Rydberg blockade on a 6×2 array, at detuning Δ = 0

12 atoms sit on a square grid of spacing 1:
  1  2
  3  4
  5  6
  7  8
  9 10
 11 12
A radius of 1.2 blockades 16 pairs: 1–2, 1–3, 2–4, 3–4, 3–5, 4–6, 5–6, 5–7, 6–8, 7–8, 7–9, 8–10, 9–10, 9–11, 10–12, 11–12. No such pair may be doubly excited. In units of half the Rabi frequency, H = −Σ σˣᵢ − Δk on the allowed configurations, where k counts excited atoms and Δ = 0. Bound the lowest energy E₀.

Bounds, including those on Hψ/ψ, ⟨k⟩ and the cliques' levels, are rounded outwards (lower ones down, upper ones up). Widths come from the printed bounds.

Keeping the blockade only inside the cliques {1,2}, {3,4}, {5,7}, {6,8}, {9,11}, {10,12} enlarges the space, which can only lower the energy. Each clique is then a superatom whose drive grows as √size, with lowest level −√2 > −1.415, so E₀ ≥ −6×1.415 = −8.49.

Off-diagonal elements are ≤ 0, so E₀ ≥ min Hψ/ψ for any ψ > 0 (Barta). The N(k) configurations with k excitations leave at most F(k) atoms free to be excited. Take ψ = 0.71ᵏ. Then Hψ/ψ (last column) is lowest for an excited set that leaves the most free:
k | N | such a set | its free atoms | F | −k/0.71 − 0.71F ≥
0 | 1 | {} | {1…12} | 12 | −8.52
1 | 12 | {1} | {4…12} | 9 | −7.8
2 | 50 | {1,4} | {5,7…12} | 7 | −7.79
3 | 88 | {1,4,5} | {8…12} | 5 | −7.78
4 | 66 | {1,4,5,8} | {9,11,12} | 3 | −7.77
5 | 20 | {1,4,5,8,9} | {12} | 1 | −7.76
6 | 2 | {1,4,5,8,9,12} | {} | 0 | −8.46
So this ψ gives E₀ ≥ −8.52. From above, ψ = 0.65ᵏ weights the rows by N×0.4225ᵏ ≈ 1, 5.07, 8.93, 6.64, 2.10, 0.269, 0.0114. The unrounded weights give ⟨k⟩ ≥ 2.192, so E₀ ≤ −(2/0.65)⟨k⟩ ≤ −6.74.

Now let ψ be any function of k. Barta gives E₀ ≥ −7.8 if every ratio r(k) = ψ(k+1)/ψ(k) has F(k)r(k) ≤ 7.8 − k/r(k−1). Rounding each down:
  r(0) = 7.8/12 → 0.65
  r(1) = (7.8 − 1/0.65)/9 → 0.6957
  r(2) = (7.8 − 2/0.6957)/7 → 0.7035
  r(3) = (7.8 − 3/0.7035)/5 → 0.7071
  r(4) = (7.8 − 4/0.7071)/3 → 0.7143
  r(5) = (7.8 − 5/0.7143)/1 → 0.8001
and finally 7.8 − 6/0.8001 ≈ 0.30 ≥ 0. This is a tridiagonal eigenproblem with squared off-diagonals (k+1)F(k) = 12, 18, 21, 20, 15, 6. Rayleigh's upper bound replaces F(k) by its mean (k+1)N(k+1)/N(k), giving 12, 2²×50/12 ≈ 16.7, 3²×88/50 ≈ 15.8, 4²×66/88 ≈ 12.0, 5²×20/66 ≈ 7.58, 6²×2/20 ≈ 3.60.

Barta's and Rayleigh's bounds, each optimized separately, with parameters counted after symmetry and widths relative to the 6.8408 that driving provably gains:
  ψ(k), from the two tridiagonal eigenvalues (6 parameters): [−7.7979, −6.7703], 15%
  a factor per excited atom (3 parameters): [−8.4853, −6.7550], 25%
  × a function of k (8 parameters): [−7.7978, −6.7758], 15%
  × a factor per free atom (11 parameters): [−7.0078, −6.8330], 2.6%
  × pair factors at distance 2 in the blockade graph (15 parameters): [−6.9488, −6.8345], 1.7%
  eigenvector (all 239 configurations): [−6.8409, −6.8408]

Eigenvectors also give E₀ ≥ −6.3068 at Δ = −0.25 and −7.4483 at 0.25. By concavity in Δ, the ground state's ⟨k⟩ lies between 4(6.8408 − 6.3068) = 2.136 and 4(7.4483 − 6.8408) = 2.43.